The head of the 1 ← 0 band of ²⁶Mg⁶⁵Cu

For the ²Σ⁺ state of ²⁶Mg⁶⁵Cu, with electron spin ignored, let ρ = r/(2.523 Å) > 0 be the scaled bond length and z = 1 − 1/ρ. At rotational quantum number J, in cm⁻¹,

H_J = 0.1427(−d²/dρ² + J(J + 1)/ρ²) + V, V = 82000z² − 101000z³ − 133000z⁴ − 181000z⁵ + 2100000z⁶.

The constant B = 0.1427 belongs to the reduced mass 18.557 u. V was fitted to B3LYP/def2-TZVPP energies from 2.21 to 3.09 Å (rms error 1 cm⁻¹ about its unrounded minimum) and made to keep a single well outside that range; the rounded numbers define H_J.

Its eigenvalues are E(v, J), v = 0, 1, …. The R branch has lines R(J) = E(1, J + 1) − E(0, J). Find a J at which they stop rising and turn back, and prove it. All claims are about this model, not about experiment.

Bounds, including derived ones, are rounded outwards (lower ones down, upper ones up). Widths come from the rounded bounds, not all of which are printed.

An uncertified grid solution has rotational constants B₀ = 0.142064 and B₁ = 0.140775. With m = J + 1 the lines are then near 212.93 + 0.282839m − 0.001289m², highest at J ≈ 108.7. The centrifugal term −4Dm³, with D = 0.1427²/82000 = 2.48×10⁻⁷, moves this to 97.51, and the grid's own lines peak at J = 93. A proof needs opposite signs for

R(93) − R(92) = E(1, 94) − E(1, 93) − E(0, 93) + E(0, 92),
R(94) − R(93) = E(1, 95) − E(1, 94) − E(0, 94) + E(0, 93).

Upper bounds alone decide neither. Sharp lower bounds up to v = 1 need a rough one on v = 2. Sturm's theorem gives V ≥ 49500(z + 0.007)² − 7 on z < 1. This Kratzer potential has the exact levels 49500·1.007²·(1 − g/n²) − 7, with g = 49500/0.1427 = 346881.570 and n = v + ½ + √(g + (J + ½)²). Hence E(2, 92) ≥ 1609.5 (n = 598.686061), E(2, 93) ≥ 1634.8 (n = 598.842033), E(2, 94) ≥ 1660.4 (n = 598.999639) and E(2, 95) ≥ 1686.2 (n = 599.158881).

At J = 94, the 2 functions ρ^(731.5 + k) exp(−716ρ), k = 0, 1, have Ritz values θ = 1356.335, 1557.566, rounded up. The residuals (H − θᵢ)φᵢ of the Ritz vectors have the Gram matrix

G ≈ [21.79, −8.213; −8.213, 83.44].

The distances to 1660.4 are d = 304.1, 102.8. Lehmann's lower bounds are the eigenvalues of the matrix form of Temple's formula,

θᵢδᵢⱼ − Gᵢⱼ/√(dᵢdⱼ) ≈ [1356.263, 0.046; 0.046, 1556.754],

namely E(0, 94) ≥ 1356.263 and E(1, 94) ≥ 1556.754.

The table's first two rows take their upper bounds from ρ^731.5 to ρ^732.5, times exp(−716ρ), and each later row adds one power at either end. Widths of enclosures are relative to 2B = 0.2854, the spacing of lines near the band's origin. Bounds that are not printed are kept to 7 decimals. Lehmann's times leave out optimizing the Kratzer potential and the exponents.

lower bounds | width of E(0, 94) | width of E(1, 94) | R(93) − R(92) | R(94) − R(93) | time
Kratzer | 7560% | 20900% | [−82, 82] | [−82, 82] | 200 ms
Lehmann, 2 functions | 25% | 285% | [−0.9, 0.9] | [−1.0, 1.0] | 20 ms
Lehmann, 4 functions | 0.12% | 274% | [−0.8, 0.8] | [−0.8, 0.8] | 20 ms
Lehmann, 6 functions | 0.022% | 0.44% | [0.0010, 0.0038] | [−0.0026, 0.0002] | 30 ms
Lehmann, 8 functions | 7.0×10⁻⁵% | 0.036% | [0.00232, 0.00252] | [−0.00130, −0.00107] | 30 ms
Lehmann, 10 functions | 3.5×10⁻⁵% | 0.00060% | [0.0024254, 0.0024289] | [−0.0011810, −0.0011772] | 50 ms

Both signs are first decided with 8 functions. The last row gives

J | E(0, J) | E(1, J + 1) | R(J)
92 | [1304.8144521, 1304.8144522] | [1531.8104010, 1531.8104026] | [226.9959488, 226.9959505]
93 | [1330.4281743, 1330.4281744] | [1557.4265503, 1557.4265520] | [226.9983759, 226.9983777]
94 | [1356.2994515, 1356.2994516] | [1583.2966483, 1583.2966502] | [226.9971967, 226.9971987]

So the R branch of ²⁶Mg⁶⁵Cu turns back at J = 93, about 14.1 cm⁻¹ above the band's origin. The rigid estimate 108.7 is 16 lines too late, and the corrected one, 97.51, is 5 lines too late.

Gaps and ratios use the printed bounds unless stated. Intermediate decimals and uncertified values are each rounded from full precision.